Ternary alloy on the square lattice: how to share the energy among clusters

The infinite square lattice consists of the integer points (x, y), with metric R² = x² + y². Each site holds an atom X, Y or Z. An X or Y has the energy −μ, and a pair of them has V, labelled by its symmetry class and species. Z has no energy.

class | R² | example | pairs per site
1 | 1 | (0,0) to (1,0) | 2
2 | 2 | (0,0) to (1,1) | 2

Bound the ground-state energy per site, E₀, for (V₁_XX, V₁_YY, V₁_XY, V₂_XX, V₂_YY, V₂_XY, μ_X, μ_Y) = (3, 1, 3, −2, 1, −2, 3, 7), (5, 4, 2, 4, 3, 2, 5, 6) and (4, 2, 3, −1, 3, 1, 9, 13).

With θ and P the fractions of sites and of ordered pairs that hold those species, the energy per site is E = 2V₁_XX P₁_XX + 2V₁_YY P₁_YY + 4V₁_XY P₁_XY + 2V₂_XX P₂_XX + 2V₂_YY P₂_YY + 4V₂_XY P₂_XY − μ_X θ_X − μ_Y θ_Y. If a cluster's energy ε averages to E over its symmetry images, then E₀ ≥ min ε. Equal shares divide each coefficient by the number of such terms in the cluster. Optimized shares, from a linear program, move weight between terms that are congruent under the lattice's symmetries. Consistent marginals also allow differences of congruent products that are not in H, which average to zero too. Every bound is checked exactly on all states. The clusters need not be nested, and a site's letter also stands for its value.

sites | cluster | terms in θ_X, θ_Y, P₁_XX, P₁_YY, P₁_XY, P₂_XX, P₂_YY, P₂_XY | states up to symmetry
4 | a (0,0), b (1,0), c (0,1), d (1,1) | 4, 4, 4, 4, 8, 2, 2, 4 | 21
5 | a (0,−1), b (−1,0), c (0,0), d (1,0), e (0,1) | 5, 5, 4, 4, 8, 4, 4, 8 | 63
6 | a (0,0), b (1,0), c (2,0), d (0,1), e (1,1), f (2,1) | 6, 6, 7, 7, 14, 4, 4, 8 | 216
7 | a (0,0), b (1,0), c (0,1), d (1,1), e (2,1), f (1,2), g (2,2) | 7, 7, 8, 8, 16, 6, 6, 12 | 648

The 4-site cluster can be checked by hand. The table below lists its states up to symmetry, with their sums of the terms in θ_X, θ_Y, P₁_XX, P₁_YY, P₁_XY, P₂_XX, P₂_YY, P₂_XY, and their energies.
For (3, 1, 3, −2, 1, −2, 3, 7), equal shares for (θ_X, θ_Y, P₁_XX, P₁_YY, P₁_XY, P₂_XX, P₂_YY, P₂_XY) are (−3/4, −7/4, 3/2, 1/2, 3/2, −2, 1, −2), which gives ε₁ ≥ −9/2.
For (5, 4, 2, 4, 3, 2, 5, 6), equal shares are (−5/4, −3/2, 5/2, 2, 1, 4, 3, 2), which gives ε₂ ≥ −7/4.
For (4, 2, 3, −1, 3, 1, 9, 13), equal shares are (−9/4, −13/4, 2, 1, 3/2, −1, 3, 1), which gives ε₃ ≥ −23/4.

abcd | sums of its terms | 4ε₁ | 4ε₂ | 4ε₃
ZZZZ | 0, 0, 0, 0, 0, 0, 0, 0 | 0 | 0 | 0
ZZZX | 1, 0, 0, 0, 0, 0, 0, 0 | −3 | −5 | −9
ZZZY | 0, 1, 0, 0, 0, 0, 0, 0 | −7 | −6 | −13
ZZXX | 2, 0, 1, 0, 0, 0, 0, 0 | 0 | 0 | −10
ZZXY | 1, 1, 0, 0, 1, 0, 0, 0 | −4 | −7 | −16
ZZYY | 0, 2, 0, 1, 0, 0, 0, 0 | −12 | −4 | −22
ZXXZ | 2, 0, 0, 0, 0, 1, 0, 0 | −14 | 6 | −22
ZXXX | 3, 0, 2, 0, 0, 1, 0, 0 | −5 | 21 | −15
ZXXY | 2, 1, 0, 0, 2, 1, 0, 0 | −9 | 8 | −23
ZXYZ | 1, 1, 0, 0, 0, 0, 0, 1 | −18 | −3 | −18
ZXYX | 2, 1, 1, 0, 1, 0, 0, 1 | −9 | 6 | −13
ZXYY | 1, 2, 0, 1, 1, 0, 0, 1 | −17 | 3 | −21
ZYYZ | 0, 2, 0, 0, 0, 0, 1, 0 | −10 | 0 | −14
ZYYX | 1, 2, 0, 0, 2, 0, 1, 0 | −1 | 3 | −11
ZYYY | 0, 3, 0, 2, 0, 0, 1, 0 | −13 | 10 | −19
XXXX | 4, 0, 4, 0, 0, 2, 0, 0 | −4 | 52 | −12
XXXY | 3, 1, 2, 0, 2, 1, 0, 1 | −8 | 31 | −12
XXYY | 2, 2, 1, 1, 2, 0, 0, 2 | −16 | 20 | −12
XYYX | 2, 2, 0, 0, 4, 1, 1, 0 | 0 | 22 | −12
XYYY | 1, 3, 0, 2, 2, 0, 1, 1 | −12 | 21 | −12
YYYY | 0, 4, 0, 4, 0, 0, 2, 0 | −12 | 32 | −12

For (3, 1, 3, −2, 1, −2, 3, 7), take species Y at (0,0); species X at (1,1); otherwise species Z, with periods (2,0), (0,2) (4-site 2×2 cell). Its moments (θ_X, θ_Y, P₁_XX, P₁_YY, P₁_XY, P₂_XX, P₂_YY, P₂_XY) are (1/4, 1/4, 0, 0, 0, 0, 0, 1/4), so E₀ ≤ −9/2. The table gives a lowest state of each cluster under equal shares, and its lower bounds. Gaps, in brackets, are relative to the ordering energy (a uniformly random configuration’s energy minus this one’s), −20/9 + 9/2 = 41/18. Consistent marginals gain nothing over optimized shares on these clusters. An entry “same” repeats the bound to its left.

sites | lowest state | equal | optimized
4 | ZXYZ | −9/2 | same
5 | XYZYX | −8 (154%) | −23/5 (4.4%)
6 | YZYYXY | −205/42 (17%) | −9/2
7 | ZXYZYXZ | −116/21 (45%) | −9/2

So E₀ = −9/2. On 5 sites equal shares pick XYZYX, which, averaged over the cluster's symmetries, gives ⟨cˣ⟩ = 0 but ⟨aˣ⟩ = 1/2 (aˣ is 1 if a holds X, and otherwise 0), although these are congruent.

For (5, 4, 2, 4, 3, 2, 5, 6), take species Y at (0,0); species X at (0,1); otherwise species Z, with periods (2,0), (0,2) (4-site 2×2 cell). Its moments are (1/4, 1/4, 0, 0, 1/8, 0, 0, 0), so E₀ ≤ −7/4. Gaps, in brackets, are relative to the ordering energy, 5/3 + 7/4 = 41/12. Consistent marginals gain nothing over optimized shares on these clusters.

sites | lowest state | equal | optimized
4 | ZZXY | −7/4 | same
5 | ZYZYZ | −12/5 (19%) | −2 (7.3%)
6 | XZXYZY | −53/21 (23%) | −7/4
7 | XZYZXZY | −15/7 (11%) | −7/4

So E₀ = −7/4. On 5 sites equal shares pick ZYZYZ, which gives ⟨cʸ⟩ = 0 but ⟨aʸ⟩ = 1/2.

For (4, 2, 3, −1, 3, 1, 9, 13), take species Y at (0,0); species Z at (1,1); otherwise species X, with periods (2,0), (0,2) (4-site 2×2 cell). Its moments are (1/2, 1/4, 0, 0, 1/4, 1/2, 0, 0), so E₀ ≤ −23/4. Gaps, in brackets, are relative to the ordering energy, −34/9 + 23/4 = 71/36. Consistent marginals gain nothing over optimized shares on these clusters.

sites | lowest state | equal | optimized
4 | ZXXY | −23/4 | same
5 | XXZXX | −46/5 (175%) | −23/4
6 | YZYYZY | −158/21 (90%) | −23/4
7 | YXXZXXY | −151/21 (73%) | −23/4

So E₀ = −23/4.

The linear programs for the two largest clusters took 0.09 s on 6 sites and 0.3 s on 7 sites.